Four electrons in a double well, in one dimension

Four electrons (ħ = m = 1) move in the continuum on the whole line, in the potential v(x) = −6 exp(−(x + 1)²) − 5 exp(−(x − 1)²). They have the softened Coulomb repulsion w(r) = 0.5/√(r² + 1). E is the lowest singlet, and E′ the lowest triplet.

Bounds, including those on v and orbital energies, are rounded outwards (lower ones down, upper ones up). Gaps come from the printed numbers.

Cutting the line at ±8 with Neumann conditions can only lower E, and v ≥ −0.001 outside. With one, two, three or four electrons out there, their repulsion dropped and the rest bounded as below, the energy is at least −12.530 − 0.001 = −12.531, −9.203 − 2 × 0.001 = −9.205, −4.805 − 3 × 0.001 = −4.808 or −4 × 0.001 = −0.004. So a lower bound for |x| < 8 holds on the whole line, up to −12.531.

Inside the cuts, orbitals 1 to 4 have energies of at least −4.805, −3.888, −2.360, −1.070. Dropping w gives E ≥ −2 × 4.805 − 2 × 3.888 = −17.386.

A preliminary trial state gives E ≤ −15.48. Bazley's inequality w ≥ P[P(w + c)⁻¹P]⁻¹P − c holds for any projection P and shift c > 0. If P keeps the orbital products with energy under the cutoff −15.48 + 6c, all others stay at or above −15.48, and a finite matrix gives the bound. Projected singly, the pairs in the orbitals (1,1,2,2), even or odd under exchange, would trade means for harmonic means:
pair | number | ⟨w⟩ | 1/⟨1/(w + 0.05)⟩ − 0.05
(1,1) even | 1 | 0.412 | 0.392
(1,2) odd | 3 | 0.301 − 0.038 ≈ 0.263 | 0.248
(1,2) even | 1 | 0.301 + 0.038 ≈ 0.339 | 0.306
(2,2) even | 1 | 0.379 | 0.340
First order is about −17.386 + 0.412 + 3 × 0.263 + 0.339 + 0.379 ≈ −15.467. The cutoff −15.18 keeps two singlets and gives −15.532. The best trial state's main configurations in the first eight orbitals have these uncertified weights.
orbitals | energy | in that matrix's lowest state | in the best trial state
(1,1,2,2) | −2 × 4.805 − 2 × 3.888 = −17.386 | 0.9979 | 0.9929
(1,2,2,3) | −4.805 − 2 × 3.888 − 2.360 = −14.941 | left out | 0.0031
(1,1,2,3) | −2 × 4.805 − 3.888 − 2.360 = −15.858 | 0.0021 | 0.0020
(1,1,2,4) | −2 × 4.805 − 3.888 − 1.070 = −14.568 | left out | 0.0017
all others | – | under 0.0005 | 0.0003

Rayleigh–Ritz with walls at ±8 gives upper bounds, and gaps are relative to w's effect, 1.90.
c | cutoff | Neumann states | lower | upper | gap | time
0.05 | −15.18 | 2 | −15.532 | −15.467 | 3.4% | 20 ms
0.3 | −13.68 | 5 | −15.491 | −15.480 | 0.58% | 30 ms
0.7 | −11.28 | 33 | −15.4827 | −15.4809 | 0.095% | 40 ms
1 | −9.48 | 92 | −15.48167 | −15.48100 | 0.035% | 60 ms
1.5 | −6.48 | 377 | −15.48124 | −15.48107 | 0.0089% | 0.15 s
2 | −3.48 | 1105 | −15.481139 | −15.481086 | 0.0028% | 0.71 s
So −15.481139 ≤ E ≤ −15.481086. Removing electrons in turn (the least spin is lowest, by Lieb–Mattis) leaves three electrons in [−12.52930, −12.52923], costing 2.951786 to 2.951909, then two electrons in [−9.20247, −9.20246], costing 3.32676 to 3.32684, then one electron in [−4.80479, −4.80478], costing 4.39767 to 4.39769.

The same method encloses the other states.
state | bound without w (inside the cuts) | main orbitals and weight | lower | upper | minus E
lowest triplet | −15.858 | (1,1,2,3), 99% | −13.97215 | −13.97191 | [1.508936, 1.509229]
lowest quintet | −12.123 | (1,2,3,4), 99% | −10.49902 | −10.49891 | [4.982066, 4.982229]
The ratio of the quintet's excitation energy to the triplet's lies in [3.30106, 3.30182].

Other repulsions give:
w | E | E′ − E
0.05/√(r² + 1) | [−17.19273, −17.19271] | [1.52608, 1.52612]
0.125/√(r² + 1) | [−16.90556, −16.90554] | [1.52310, 1.52316]
0.25/√(r² + 1) | [−16.42870, −16.42863] | [1.51826, 1.51844]
0.75/√(r² + 1) | [−14.54193, −14.54168] | [1.49888, 1.50043]